Charge transfer with three strictly correlated electrons on 6 sites of a simple cubic lattice

A finite lattice model has three electrons, at most two per site. The sites are A (0,0,0), B (0,0,1), C (3,0,0), D (4,0,0), E (4,1,0), F (4,2,0). The Coulomb pair energy 120/r is rounded to w = 120, 85, 60, 54, 40, 38, 30, 29, 28, 27, 26 at squared distances r² = 1, 2, 4, 5, 9, 10, 16, 17, 18, 20, 21. A pair on one site has w = 360. For 0 ≤ x ≤ 1 the mean occupations are ρ = A 1.2 − x, B 0.8, C 0.4, D x, E 0.3, F 0.3. A plan is a mixture of configurations (lists of occupied sites) with these means, and V(x) is the least mean repulsion of any plan.

The pair energies are
    A   B   C   D   E   F
A 360 120  40  30  29  27
B     360  38  29  28  26
C         360 120  85  54
D             360 120  60
E                 360 120
F                     360

Lower bounds. For a potential u on the sites, let c be the least of repulsion minus summed u over the 50 configurations. Averaging over a plan gives V(x) ≥ c + Σ u_i ρ_i(x), a line of slope u_D − u_A. Each u below is optimal at the stated x, and a configuration that attains c is in brackets.
1. At x = 0, u = (318, 77, 25, 6, 4, 0) has c = 420 − 642 = −222 (AAD) and Σuρ = 454.4 − 312x, so V ≥ 232.4 − 312x.
2. At x = 1, u = (64, 62, 72, 98, 62, 0) has c = 179 − 224 = −45 (ABD) and Σuρ = 173.8 + 34x, so V ≥ 128.8 + 34x.
3. Lines 1 and 2 cross at x ≈ 0.30, where u = (80, 77, 25, 6, 4, 0) has c = 198 − 182 = 16 (ABC) and Σuρ = 168.8 − 74x, so V ≥ 184.8 − 74x.
4. Lines 2 and 3 cross at x ≈ 0.52, where u = (65, 62, 39, 35, 33, 0) has c = 179 − 162 = 17 (ABD) and Σuρ = 153.1 − 30x, so V ≥ 170.1 − 30x.
5. Lines 3 and 4 cross at x ≈ 0.33, where u = (80, 77, 54, 35, 33, 0) has c = 198 − 211 = −13 (ABC) and Σuρ = 189.1 − 45x, so V ≥ 176.1 − 45x.
6. Lines 2 and 4 cross at x ≈ 0.65, where u = (64, 62, 72, 69, 33, 0) has c = 179 − 195 = −16 (ABD) and Σuρ = 165.1 + 5x, so V ≥ 149.1 + 5x.

Upper bounds. At both ends, and wherever the highest line changes, a plan attains it:
x = 0: 0.4 ABC + 0.3 ABF + 0.2 AAE + 0.1 ABE costs 0.4·198 + 0.3·173 + 0.2·418 + 0.1·177 = 232.4.
Lines 1 and 3, x = 47.6/238 = 0.2: 0.3 ABE + 0.2 ABC + 0.2 ABD + 0.2 ACF + 0.1 ABF costs 0.3·177 + 0.2·198 + 0.2·179 + 0.2·121 + 0.1·173 = 170.
Lines 3 and 5, x = 8.7/29 = 0.3: 0.3 ABD + 0.3 ABE + 0.2 ACF + 0.1 ABC + 0.1 BCF costs 0.3·179 + 0.3·177 + 0.2·121 + 0.1·198 + 0.1·118 = 162.6.
Lines 5 and 4, x = 6/15 = 0.4: 0.4 ABD + 0.2 ABE + 0.2 ACF + 0.1 BCE + 0.1 BCF costs 0.4·179 + 0.2·177 + 0.2·121 + 0.1·151 + 0.1·118 = 158.1.
Lines 4 and 6, x = 21/35 = 0.6: 0.4 ABD + 0.3 BCE + 0.2 ADF + 0.1 BCF costs 0.4·179 + 0.3·151 + 0.2·117 + 0.1·118 = 152.1.
Lines 6 and 2, x = 20.3/29 = 0.7: 0.3 ABD + 0.3 BCE + 0.2 ADF + 0.1 BCD + 0.1 BDF costs 0.3·179 + 0.3·151 + 0.2·117 + 0.1·187 + 0.1·115 = 152.6.
x = 1: 0.4 BCD + 0.3 BDF + 0.2 ADE + 0.1 BDE costs 0.4·187 + 0.3·115 + 0.2·179 + 0.1·177 = 162.8.
Mixing neighbouring plans attains it in between, so V is exact throughout. Its greatest sag below its end-to-end chord is 48.92, and relative to that the largest gap was 48% with 2 lines, 17% with 3 and 3.2% with 4 or 5.

At a kink two potentials are optimal, so their difference stops a combination of counts n from fluctuating:
x | slope | in every optimal plan
0.2 | −312 → −74 | n(A) = 1
0.3 | −74 → −45 | n(CDE) = 1
0.4 | −45 → −30 | n(DEF) = 1
0.6 | −30 → 5 | 34n(D) + 33n(C) − n(A) = 33, and also n(AC) = 1
0.7 | 5 → 34 | n(DE) = 1
For any bias b between −312 and −74, V(x) − bx is least at x = 0.2.